Magnetization curves of an Ising model on the fcc lattice, with J₁, J₂, J₃, J₅ and J₆

The infinite fcc lattice consists of the integer points (x, y, z) with x + y + z even, with metric R² = x² + y² + z². Each site has a spin σ = ±1, and H = Σ J σᵢσⱼ, counting each pair once, with couplings labelled by symmetry class.

class | R² | example | pairs per site
1 | 2 | (0,0,0) to (1,1,0) | 6
2 | 4 | (0,0,0) to (2,0,0) | 3
3 | 6 | (0,0,0) to (2,1,1) | 12
5 | 10 | (0,0,0) to (3,1,0) | 12
6 | 12 | (0,0,0) to (2,2,2) | 4

Bound the least energy per site E₀ at each magnetization M from 0 to 1/2, for (J₁, J₂, J₃, J₅, J₆) = (12, 13, 7, 5, 12), (8, 3, 3, 1, 1) and (12, −4, 2, 1, 3).

With spatial averages M = ⟨σ⟩ and C = ⟨σᵢσⱼ⟩, the energy per site is E = 6J₁C₁ + 3J₂C₂ + 12J₃C₃ + 12J₅C₅ + 4J₆C₆. An inequality that holds in every state of a small cluster can be averaged over all the cluster's symmetry images. That makes it a linear constraint on these moments in any configuration, periodic or not. Below, a, b, c, … are the values on a cluster's sites, in order, and brackets give the classes of their pairs. Coexisting domains of two structures attain the chord between their points (M, E). Kanamori's method proves a chord to be E₀ by writing E minus the chord as a sum of nonnegative terms.

For (12, 13, 7, 5, 12), E = 72C₁ + 39C₂ + 84C₃ + 60C₅ + 48C₆. A search of periodic cells suggests these structures, with moments (M, C₁, C₂, C₃, C₅, C₆):
I: σ = −1 only where x + y − z ≡ 0 mod 4 (2-site cell, L1₁ order); (0, 0, −1, 0, 0, −1); E = −87
II: σ = −1 only at (0,0,0), (1,1,0), (0,1,3), with periods (2,2,0), (2,0,2), (0,2,2) (8-site cell); (1/4, 0, −1/2, 0, 0, −1/2); E = −87/2
III: σ = −1 only at (0,0,0), with periods (1,0,1), (1,2,−1), (−1,2,1) (4-site cell); (1/2, 1/6, 0, 1/6, 1/6, 0); E = 36

On the tetrahedron a (1,2,−1), b (2,0,0), c (−1,0,1), d (0,2,2) [ab, cd in class 3; ad, bc in 5; ac, bd in 6], ⟨(a+b+c+d−1)²⟩ = 5 − 8M + 4C₃ + 4C₅ + 4C₆ ≥ 1, as the sum is odd, so L₁ = 1 − 2M + C₃ + C₅ + C₆ ≥ 0.
On the tetrahedron a (2,1,−1), b (0,0,0), c (0,2,0), d (2,1,1) [ad, bc in 2; ab, ac, bd, cd in 3], ⟨(a+b+c+d−1)²⟩ = 5 − 8M + 4C₂ + 8C₃ ≥ 1, so L₂ = 1 − 2M + C₂ + 2C₃ ≥ 0.
On the regular octahedron a (1,0,−1), b (1,−1,0), c (0,0,0), d (2,0,0), e (1,1,0), f (1,0,1) [ab, ac, ad, ae, bc, bd, bf, ce, cf, de, df, ef in 1; af, be, cd in 2], ⟨(a+b+c+d+e+f−1)²⟩ = 7 − 12M + 24C₁ + 6C₂ ≥ 1, so L₃ = 1 − 2M + 4C₁ + C₂ ≥ 0.
On a (1,0,−1), b (0,0,0), c (2,0,0), d (1,1,0), e (1,3,0), f (1,0,1) [ab, ac, ad, bd, bf, cd, cf, df in 1; af, bc, de in 2; ae, be, ce, ef in 5], ⟨(a+b+c+d+e+f−1)²⟩ = 7 − 12M + 16C₁ + 6C₂ + 8C₅ ≥ 1, so L₄ = 3 − 6M + 8C₁ + 3C₂ + 4C₅ ≥ 0.
Chord I–II is exact, as E − (174M − 87) = 48L₁ + 18L₂ + 12L₃ + 3L₄ ≥ 0.
On (0,0,0), (2,2,2) [in class 6], L₅ = ⟨(1−a)(1−b)⟩ = 1 − 2M + C₆ ≥ 0.
On (0,0,0), (2,0,0) [in class 2], L₆ = ⟨(1−a)(1−b)⟩ = 1 − 2M + C₂ ≥ 0.
On a (1,0,−1), b (0,0,0), c (2,0,0), d (1,3,0), e (1,0,1) [ab, ac, be, ce in 1; ae, bc in 2; ad, bd, cd, de in 5], ⟨(a+b+c+d+e−2)²⟩ = 9 − 20M + 8C₁ + 4C₂ + 8C₅ ≥ 1, so L₇ = 2 − 5M + 2C₁ + C₂ + 2C₅ ≥ 0.
On a (0,0,0), b (3,1,0), c (0,1,1), d (1,−1,2), e (2,2,2), add these lines, whose means follow the arrows:
  −2(a + b + c + d + e) → −10M
  ac → C₁
  ad + be + cd + ce → 4C₃
  ab + bc + de → 3C₅
  ae + bd → 2C₆
Over 2⁵ states the least sum is −4, so L₈ = 4 − 10M + C₁ + 4C₃ + 3C₅ + 2C₆ ≥ 0.
On a (1,0,−1), b (0,1,−1), c (−1,−1,0), d (2,2,0), e (2,−1,1), f (−1,2,1), g (0,0,2), k (1,1,2), add:
  −10(c + d + e + f) − 12(a + b + g + k) → −88M
  4(ab + gk) → 8C₁
  4(ac + ad + bc + bd + eg + ek + fg + fk) + 2(ae + bf + cg + dk) → 40C₃
  4(ag + ak + bg + bk) + 3(ce + cf + de + df) → 28C₅
  6(af + be + ck + dg) → 24C₆
Over 2⁸ states the least sum is −36, so L₉ = 9 − 22M + 2C₁ + 10C₃ + 7C₅ + 6C₆ ≥ 0.
On a (1,0,−1), b (0,1,−1), c (2,1,−1), d (1,−1,0), e (1,1,0), f (0,2,0), g (2,2,0), k (0,−1,1), l (2,−1,1), m (1,0,1), o (1,2,1), p (0,0,2), r (2,0,2), s (1,1,2), add:
  −6(a + b + c + d + f + g + k + l + o + p + r + s) − 12(e + m) → −96M
  4em + 2(ae + be + ce + dm + ef + eg + eo + km + lm + mp + mr + ms) + ab + ac + dk + dl + fo + go + ps + rs → 36C₁
  2(am + de + es + mo) → 8C₂
  2(bg + bm + cf + cm + ek + el + ep + er + fm + gm + kr + lp) + af + ag + ak + al + bd + bo + cd + co + dp + dr + fs + gs + ks + ls + op + or → 40C₃
  2(as + bp + cr + do + fk + gl) + ap + ar + bs + cs + df + dg + ko + lo → 20C₅
  2(bl + ck + fr + gp) → 8C₆
Over 2¹⁴ states the least sum is −32, so L₁₀ = 8 − 24M + 9C₁ + 2C₂ + 10C₃ + 5C₅ + 2C₆ ≥ 0.
Chord II–III is not proved: E − (318M − 2151/17) = (384/17)L₅ + (351/17)L₆ + (108/17)L₇ + (42/17)L₈ + (24/17)L₉ + 6L₁₀ ≥ 0 falls 60/17 short, at moments (7/17, 29/153, −3/17, 19/153, −11/153, −3/17) for which no structure was found.

So in a field, with energy E − hM, M = 0 for 0 < h < 174. This leaves out the structures next to an unproved chord. A linear program at fixed M also bounds E₀, starting from the range that the one-site moment leaves each term alone (Fréchet's inequalities). The table gives its bound at the M of I, II and III as larger clusters are admitted, and the worst gap there, relative to the 87 by which I beats a random arrangement with the same M, which has E = 0.

M | 0 | 1/4 | 1/2 | gap
each term alone (Fréchet) | −303 | −303/2 | 0 | 248%
plus L on ≤ 4 sites | −171 | −171/2 | 0 | 97%
plus L on ≤ 5 sites | −291/2 | −1893/28 | 20 | 67%
plus L on ≤ 6 sites | −87 | −87/2 | 20 | 18%
plus L on ≤ 8 sites | −87 | −87/2 | 20 | 18%
plus L on ≤ 14 sites | −87 | −87/2 | 33 | 3.4%

For (8, 3, 3, 1, 1), E = 48C₁ + 9C₂ + 36C₃ + 12C₅ + 4C₆. The candidates are:
IV: σ = −1 only where y ≡ 0 mod 2 (2-site cell, L1₀ order); (0, −1/3, 1, −1/3, −1/3, 1); E = −19
V: σ = −1 only at (0,0,0), (1,0,1), (1,0,3), with periods (2,2,0), (2,0,2), (0,2,2) (8-site cell); (1/4, −1/6, 1/2, −1/6, −1/6, 1/2); E = −19/2
VI: σ = −1 only at (0,0,0), with periods (2,0,0), (0,2,0), (0,0,2) (4-site cell, L1₂ order); (1/2, 0, 1, 0, 0, 1); E = 13

On the tetrahedron a (1,−1,0), b (0,2,0), c (−1,0,1), d (2,1,1) [ac, ad, bc, bd in 3; ab, cd in 5], ⟨(a+b+c+d−1)²⟩ = 5 − 8M + 8C₃ + 4C₅ ≥ 1, so L₁₁ = 1 − 2M + 2C₃ + C₅ ≥ 0.
On the regular tetrahedron a (0,0,0), b (1,1,0), c (1,0,1), d (0,1,1) [all pairs in class 1], ⟨(a+b+c+d−1)²⟩ = 5 − 8M + 12C₁ ≥ 1, so L₁₂ = 1 − 2M + 3C₁ ≥ 0.
On the tetrahedron a (0,−1,−1), b (2,0,0), c (1,1,0), d (1,0,1) [bc, bd, cd in 1; ab, ac, ad in 3], ⟨(a+b+c+d−1)²⟩ = 5 − 8M + 6C₁ + 6C₃ ≥ 1, so L₁₃ = 2 − 4M + 3C₁ + 3C₃ ≥ 0.
On a (1,0,−1), b (1,−1,0), c (0,0,0), d (2,0,0), e (1,1,0), f (0,−1,1), g (1,0,1), k (0,1,1) [ab, ac, ad, ae, bc, bd, bf, bg, ce, cf, cg, ck, de, dg, eg, ek, fg, gk in 1; ag, be, cd, fk in 2; af, ak, bk, df, dk, ef in 3], ⟨(a+b+c+d+e+f+g+k−1)²⟩ = 9 − 16M + 36C₁ + 8C₂ + 12C₃ ≥ 1, so L₁₄ = 2 − 4M + 9C₁ + 2C₂ + 3C₃ ≥ 0.
On the sites of L₁₀, add:
  −2(a + b + c + d + f + g + k + l + o + p + r + s) − 4(e + m) → −32M
  4em + 2(ad + ae + be + ce + dm + ef + eg + eo + km + lm + mp + mr + ms + os) + ab + ac + dk + dl + fo + go + ps + rs → 40C₁
  2(am + de + es + mo) → 8C₂
  2(bg + bm + cf + cm + ek + el + ep + er + fm + gm + kr + lp) + af + ag + ak + al + bd + bo + cd + co + dp + dr + fs + gs + ks + ls + op + or → 40C₃
  2(bp + cr + fk + gl) + ap + ar + bs + cs + df + dg + ko + lo → 16C₅
  2(bl + ck + fr + gp) → 8C₆
Over 2¹⁴ states the least sum is −16, so L₁₅ = 2 − 4M + 5C₁ + C₂ + 5C₃ + 2C₅ + C₆ ≥ 0.
Chord IV–V is exact, as E − (38M − 19) = 4L₁₁ + (5/3)L₁₂ + (1/6)L₁₃ + (5/2)L₁₄ + 4L₁₅ ≥ 0.
On the sites of L₁₄, ⟨(a+b+c+d+e+f+g+k−3)²⟩ = 17 − 48M + 36C₁ + 8C₂ + 12C₃ ≥ 1, so L₁₆ = 4 − 12M + 9C₁ + 2C₂ + 3C₃ ≥ 0.
Chord V–VI is exact, as E − (90M − 32) = 2L₁₀ + 2L₁₁ + L₁₂ + (3/2)L₁₃ + (5/2)L₁₆ ≥ 0.
So M = 0 for 0 < h < 38 and M = 1/4 for 38 < h < 90. At M = 0 the linear program's bound, with Fréchet's inequalities always kept, drops from −19 to −21 without L₁₄ and −73/3 without L₁₅. No other single L matters there.

For (12, −4, 2, 1, 3), E = 72C₁ − 12C₂ + 24C₃ + 12C₅ + 12C₆. The candidates are:
IV: M = 0, E = −36
VII: σ = −1 only where 6x + z ≡ 0, 1, 2, 4, 10 mod 12 (12-site cell); (1/6, −2/9, 7/9, −2/9, −1/9, 1/3); E = −28
VIII: σ = −1 only where 3x + z ≡ 0, 1 mod 6 (6-site cell); (1/3, −1/9, 5/9, 1/9, 0, −1/3); E = −16
IX: σ = −1 only where 2x + z ≡ 0 mod 4 (4-site cell, D0₂₂ order); (1/2, 0, 2/3, 1/3, 0, 0); E = 0

On the tetrahedron a (2,2,0), b (0,0,2), c (0,0,0), d (2,0,0) [bc, cd, da in 2; ab in 6], one of a ≠ b, b = c, c = d, d = a must fail. Their failure rates obey (1 + C₆)/2 + 3(1 − C₂)/2 ≥ 1, or L₁₇ = 2 − 3C₂ + C₆ ≥ 0.
On a (0,−1,−1), b (1,0,−1), c (1,−1,0), d (0,0,0), e (2,0,0), f (1,1,0), g (1,0,1), k (2,1,1) [ab, ac, ad, bc, bd, be, bf, cd, ce, cg, df, dg, ef, eg, ek, fg, fk, gk in 1; bg, cf, de in 2; ae, af, ag, bk, ck, dk in 3; ak in 6], ⟨(a+b+c+d+e+f+g+k−1)²⟩ = 9 − 16M + 36C₁ + 6C₂ + 12C₃ + 2C₆ ≥ 1, so L₁₈ = 4 − 8M + 18C₁ + 3C₂ + 6C₃ + C₆ ≥ 0.
On a (1,−1,0), b (2,0,0), c (−1,1,0), d (0,2,0), e (0,−1,1), f (−1,0,1), g (2,1,1), k (1,2,1), l (1,−1,2), m (2,0,2), o (−1,1,2), p (0,2,2), add:
  −(a + b + c + d + l + m + o + p) − 2(e + f + g + k) → −16M
  2(ef + gk) + ae + bg + cf + dk + el + fo + gm + kp → 12C₁
  −(al + bm + co + dp) → −4C₂
  af + ag + am + be + bk + bl + ce + ck + cp + df + dg + do + em + eo + fl + fp + gl + gp + km + ko → 20C₃
  2(ek + fg) + ad + ak + bc + bf + cg + de + ep + fm + go + kl + lp + mo → 16C₅
  2(ao + bp + cl + dm) → 8C₆
  2(eg + fk) − (ac + bd + lo + mp) → 0, in a further class 4, with R² = 8
Over 2¹² states the least sum is −12, so L₁₉ = 3 − 4M + 3C₁ − C₂ + 5C₃ + 4C₅ + 2C₆ ≥ 0.
Chord IV–VII is exact, as E − (48M − 36) = 12L₁₂ + (9/2)L₁₇ + (3/2)L₁₈ + 3L₁₉ ≥ 0.
On a (0,1,−1), b (2,1,−1), c (1,1,0), d (0,2,0), e (2,2,0), f (0,−1,1), g (2,−1,1), k (1,0,1), l (0,0,2), m (2,0,2), add:
  −(a + b + d + e + f + g + l + m) − 2(c + k) → −12M
  2ck + ac + bc + cd + ce + fk + gk + kl + km → 10C₁
  ae + ak + bd + bk + cf + cg + cl + cm + dk + ek + fm + gl → 12C₃
  al + bm + df + eg → 4C₅
  ag + bf + dm + el → 4C₆
Over 2¹⁰ states the least sum is −6, so L₂₀ = 3 − 6M + 5C₁ + 6C₃ + 2C₅ + 2C₆ ≥ 0.
On the sites of L₁₀, add:
  −4(a + b + c + d + e + f + g + k + l + m + o + p + r + s) → −56M
  2(ae + dm + eo + ms) + ab + ac + be + ce + dk + dl + ef + eg + fo + go + km + lm + mp + mr + ps + rs → 24C₁
  −(bc + fg + kl + pr) → −4C₂
  2(bg + cf + kr + lp) + af + ag + ak + al + bd + bm + bo + cd + cm + co + dp + dr + ek + el + ep + er + fm + fs + gm + gs + ks + ls + op + or → 32C₃
  2(bp + cr + fk + gl) + ap + ar + bs + cs + df + dg + ko + lo → 16C₅
  3(bl + ck + fr + gp) → 12C₆
  2(ao + ds) − (bk + cl + fp + gr) → 0, in class 4
Over 2¹⁴ states the least sum is −24, so L₂₁ = 6 − 14M + 6C₁ − C₂ + 8C₃ + 4C₅ + 3C₆ ≥ 0.
Chord VII–VIII is not proved: E − (72M − 936/23) = 18L₁₂ + (72/23)L₁₇ + (12/23)L₁₉ + (18/23)L₂₀ + (48/23)L₂₁ ≥ 0 falls 16/23 short, at moments (5/23, −13/69, 53/69, −13/69, −8/69, 7/23) for which no structure was found.
On a (0,0,0), b (1,1,0), c (1,0,1), d (0,1,1), e (2,2,2) [ab, ac, ad, bc, bd, cd in 1; be, ce, de in 3; ae in 6], ⟨(a+b+c+d+e−2)²⟩ = 9 − 20M + 12C₁ + 6C₃ + 2C₆ ≥ 1, so L₂₂ = 4 − 10M + 6C₁ + 3C₃ + C₆ ≥ 0.
On the sites of L₁₉, add:
  −3(a + b + c + d + l + m + o + p) − 6(e + f + g + k) → −48M
  2(ef + gk) + ae + bg + cf + dk + el + fo + gm + kp → 12C₁
  −(al + bm + co + dp) → −4C₂
  af + ag + am + be + bk + bl + ce + ck + cp + df + dg + do + em + eo + fl + fp + gl + gp + km + ko → 20C₃
  2(ek + fg) + ad + ak + bc + bf + cg + de + ep + fm + go + kl + lp + mo → 16C₅
  2(ao + bp + cl + dm) → 8C₆
  2(eg + fk) − (ac + bd + lo + mp) → 0, in class 4
Over 2¹² states the least sum is −20, so L₂₃ = 5 − 12M + 3C₁ − C₂ + 5C₃ + 4C₅ + 2C₆ ≥ 0.
Chord VIII–IX is exact, as E − (96M − 48) = 15L₁₂ + 3L₁₇ + 3L₂₂ + 3L₂₃ ≥ 0.
So M = 0 for 0 < h < 48. This leaves out the structures next to an unproved chord. At M = 0 the linear program's bound drops from −36 to −198/5 without L₁₂, −312/7 without L₁₇, −264/7 without L₁₈ and −192/5 without L₁₉. No other single L matters there.

The searches whose results were kept took 3 s.